Weighted clusters for the spin-1/2 Heisenberg model in a field on the checkerboard lattice, J = (1, 1), h = 1.5

Spins 1/2 sit on the infinite checkerboard lattice (a square lattice with both diagonals in every other square). Its 2D cell has two sites (A1, A2), and A2(1,0) is A2 shifted by (1,0) cells. Each cell's six bonds form two symmetry classes:
class 1, J₁ = 1: A1–A2, A1–A2(1,0), A1–A2(0,1), A1–A2(1,1) (making a connected net)
class 2, J₂ = 1: A1–A1(0,1), A2–A2(1,0) (making chains)
H = Σ J Sᵢ·Sⱼ − h Σ Sᶻᵢ counts each bond once, with h = 1.5 and ħ = 1. Bound the ground-state energy per site, e.

Bounds are rounded outwards (lower ones down, upper ones up), and a tiny safety margin can shift even round values. Unless stated otherwise, gaps and percentages come from the printed numbers.

Let c₁, c₂ be the means of ⟨S·S⟩ over each class and m that of ⟨Sᶻ⟩ over the sites. Then e = 2c₁ + c₂ − 1.5 m. Let each bond take the field 0.25 |J| from each end. One bond splits by its total Sᶻ, with levels −0.75, 0.25, 0, 0.5. Term by term, e ≥ −3 × 0.75 = −2.2500.

Any state bounds e from above. These repeat a unit along the given cell vectors, perhaps with commuting or disjoint gates on top, so that interval arithmetic can evaluate them on the infinite lattice.
optimized unit | repeated by | e ≤
two unentangled spins | (1,0) (0,1) | −0.3906
two spins with 6 commuting gates exp(−iθSᶻSᶻ), one a bond, in local axes | (1,0) (0,1) | −0.5255
one 16-site cluster | (2,−2) (1,3) | −0.5611
one 16-site cluster joined by three 4-site gates | (2,2) (2,−2) | −0.5706

For Anderson's cluster bound, spread one cell's total couplings, 4 for c₁, 2 for c₂ and −3 for m, over the matching terms in a cluster, to make an operator W. Averaged over its symmetry copies, ⟨W⟩ = 2e in the ground state, so e ≥ λ/2 for its lowest eigenvalue λ. The weights can be tuned, and other terms added with weights that cancel over equivalent places, since neither changes that average. These are six of 50 clusters tried with tuned weights, each the best trade-off of bound and simplicity in its size range, except V, picked as a weaker contrast:
I, a tetrahedron: A1, A2, A1(0,−1), A2(1,0)
II, A1 with its six neighbours: A1, A1(0,1), A1(0,−1), A2, A2(1,0), A2(0,1), A2(1,1)
III, a class-2 bond with seven of its eight neighbours: A1, A1(0,1), A2(0,1), A2(1,1), A2, A2(1,0), A1(0,−1), A2(0,2), A2(1,2)
IV, a class-1 square with its eight neighbours: A1, A2, A1(−1,0), A2(0,1), A1(0,1), A1(0,−1), A2(1,0), A2(−1,0), A1(−1,1), A1(−1,−1), A2(1,1), A2(−1,1)
V, a tetrahedron with eight of its twelve neighbours: A1, A2, A1(0,−1), A2(1,0), A1(1,0), A1(−1,0), A2(0,1), A2(0,−1), A1(1,−1), A1(−1,−1), A2(1,1), A2(1,−1)
VI, a class-1 square with its eight neighbours and two further sites: A1, A2, A1(−1,0), A2(0,1), A1(0,−1), A1(−1,−1), A2(1,0), A2(−1,0), A1(0,1), A1(−1,1), A2(1,1), A2(−1,1), A1(1,0), A1(−2,0)

The table has certified lower bounds on e, with the number of free weights in brackets. The gap is from a row's best bound to the best trial state's energy, relative to that energy's magnitude, 0.5706.
cluster | sites | bonds by class | equal weights | tuned weights | added pair terms | added three-site terms | gap | seconds
I | 4 | 4+2 | −0.7501 | none free | none free | none free | 31% | <0.1
II | 7 | 8+4 | −0.7322 | −0.6768 (4) | −0.6733 (8) | −0.6732 (15) | 18% | 0.8
III | 9 | 10+5 | −0.8100 | −0.6732 (13) | −0.6721 (37) | −0.6655 (132) | 17% | 8
IV | 12 | 16+8 | −0.7719 | −0.6468 (3) | −0.6440 (11) | −0.6375 (41) | 12% | 7
V | 12 | 16+6 | −0.8720 | −0.7501 (4) | −0.7501 (12) | −0.7501 (42) | 31% | 3
VI | 14 | 20+8 | −0.8205 | −0.6464 (9) | −0.6430 (43) | not run | 13% | 22
On IV, tuned weights close 62% of the gap from −0.7719, added pair terms 1.4% and added three-site terms 3.2%. The 9 sites of III beat the 12 of V by 0.0846.

Number the sites of IV from 1 to 12. Each row's terms share its weight evenly.
for | terms | equal weight | mean in a ground state of that W | tuned weight
c₁ | 1–2, 1–4, 2–3, 3–4 | 1 | 0.127 | 1.434
c₁ | 1–7, 1–11, 2–6, 2–10, 3–8, 3–12, 4–5, 4–9 | 2 | −0.355 | 1.94
c₁ | 5–11, 6–7, 8–10, 9–12 | 1 | 0.250 | 0.626
c₂ | 1–5, 1–6, 2–7, 2–8, 3–9, 3–10, 4–11, 4–12 | 2 | −0.355 | 2
m | 1, 2, 3, 4 | −1 | −0.243 | −1.854
m | 5, 6, 7, 8, 9, 10, 11, 12 | −2 | 0.371 | −1.146
Equal weights let c₁ be −0.355 on 1–7 but 0.250 on the equivalent 5–11. Tuning gives these two terms the weights 0.24 and 0.16, and both means become −0.081 in a mixture of the tuned W's lowest states. For total Sᶻ = −1, 0, 1, 2, 3, W's lowest levels are −1.2237, −1.2676, −1.2939, −1.2933, −1.2254, and no other sector goes below the least of them. With these rounded weights, interval Cholesky factorization proves W ≥ −1.2939, so e ≥ −0.6470. The table's −0.6468 comes from a separate certificate, with the weights tuned to seven decimals.

That optimum still tells apart operators that the lattice makes equivalent. Added terms equalize the sets (a), (b) and (c) in turn, each the best of up to four tried, using four of the eight further free weights.
set | added terms | mean just before its turn | weight
(a) | Sᶻ₁Sᶻ₈, Sᶻ₁Sᶻ₁₂, Sᶻ₃Sᶻ₇, Sᶻ₃Sᶻ₁₁, Sᶻ₂Sᶻ₅, Sᶻ₄Sᶻ₆, Sᶻ₂Sᶻ₉, Sᶻ₄Sᶻ₁₀ | 0.042 | 0.22
(a) | Sᶻ₅Sᶻ₇, Sᶻ₅Sᶻ₁₂, Sᶻ₆Sᶻ₈, Sᶻ₆Sᶻ₁₁, Sᶻ₈Sᶻ₉, Sᶻ₉Sᶻ₁₁, Sᶻ₇Sᶻ₁₀, Sᶻ₁₀Sᶻ₁₂ | 0.018 | −0.22
(b) | SˣSˣ + SʸSʸ on 1–2, 1–4, 2–3, 3–4 | −0.072 | −0.42
(b) | SˣSˣ + SʸSʸ on 1–7, 1–11, 2–6, 2–10, 3–8, 3–12, 4–5, 4–9 | −0.062 | 0.19
(b) | SˣSˣ + SʸSʸ on 5–11, 6–7, 8–10, 9–12 | −0.062 | 0.23
(c) | SˣSˣ + SʸSʸ on 1–8, 1–12, 2–5, 2–9, 3–7, 3–11, 4–6, 4–10 | 0.012 | −0.04
(c) | SˣSˣ + SʸSʸ on 5–7, 5–12, 6–8, 6–11, 7–10, 8–9, 9–11, 10–12 | 0.030 | 0.04
The six earlier weights are now 1.73, 1.81, 0.46, 2, −1.92, −1.08. With this rounding, W ≥ −1.2888, so e ≥ −0.6444, a gain of 0.0026. With unrounded weights, the three steps bring 43.4%, 49.2% and 7.4% of the gain. The table's −0.6440 comes from a separate certificate, with all eleven free weights tuned to seven decimals.

The best lower bound is the table's entry for IV with added three-site terms, whose certificate isn't printed. So −0.6375 ≤ e ≤ −0.5706, which is 0.1800 to 0.2469 below the unentangled state's −0.3906. Diagonalizing 16 sites with periods (2,2) (2,−2) gives an uncertified −0.5985.
uncertified mean | optimum of cluster IV | best trial state | difference × coefficient in e
c₁ | −0.0510 | −0.1913 | −0.2806
c₂ | −0.3380 | 0.0156 | 0.3536
m | 0.1317 | 0.1357 | −0.0060
The last column adds up to 0.0670, which differs from cluster IV's gap of 0.0669 owing to rounding.

Retuning cluster IV, without added terms, at other values of h gives these bounds, beside its uncertified means:
h | e ≥ | c₁ | c₂ | m
0 | −0.5622 | −0.19 | −0.19 | 0.00
0.5 | −0.5683 | −0.17 | −0.22 | 0.03
1 | −0.5914 | −0.11 | −0.31 | 0.07
2 | −0.7183 | −0.06 | −0.30 | 0.15
2.5 | −0.8200 | −0.05 | −0.05 | 0.26
3.5 | −1.1054 | −0.03 | −0.05 | 0.29
Used as a trial state at another h, the original ground state has energy e + (−m)(h − 1.5), which can't be below that row's bound. Since e ≤ −0.5706, h = 2.5 gives m ≤ (−0.8200 + 0.5706)/(−1) ≤ 0.250 and h = 0 gives m ≥ (−0.5622 + 0.5706)/1.5 ≥ 0.005.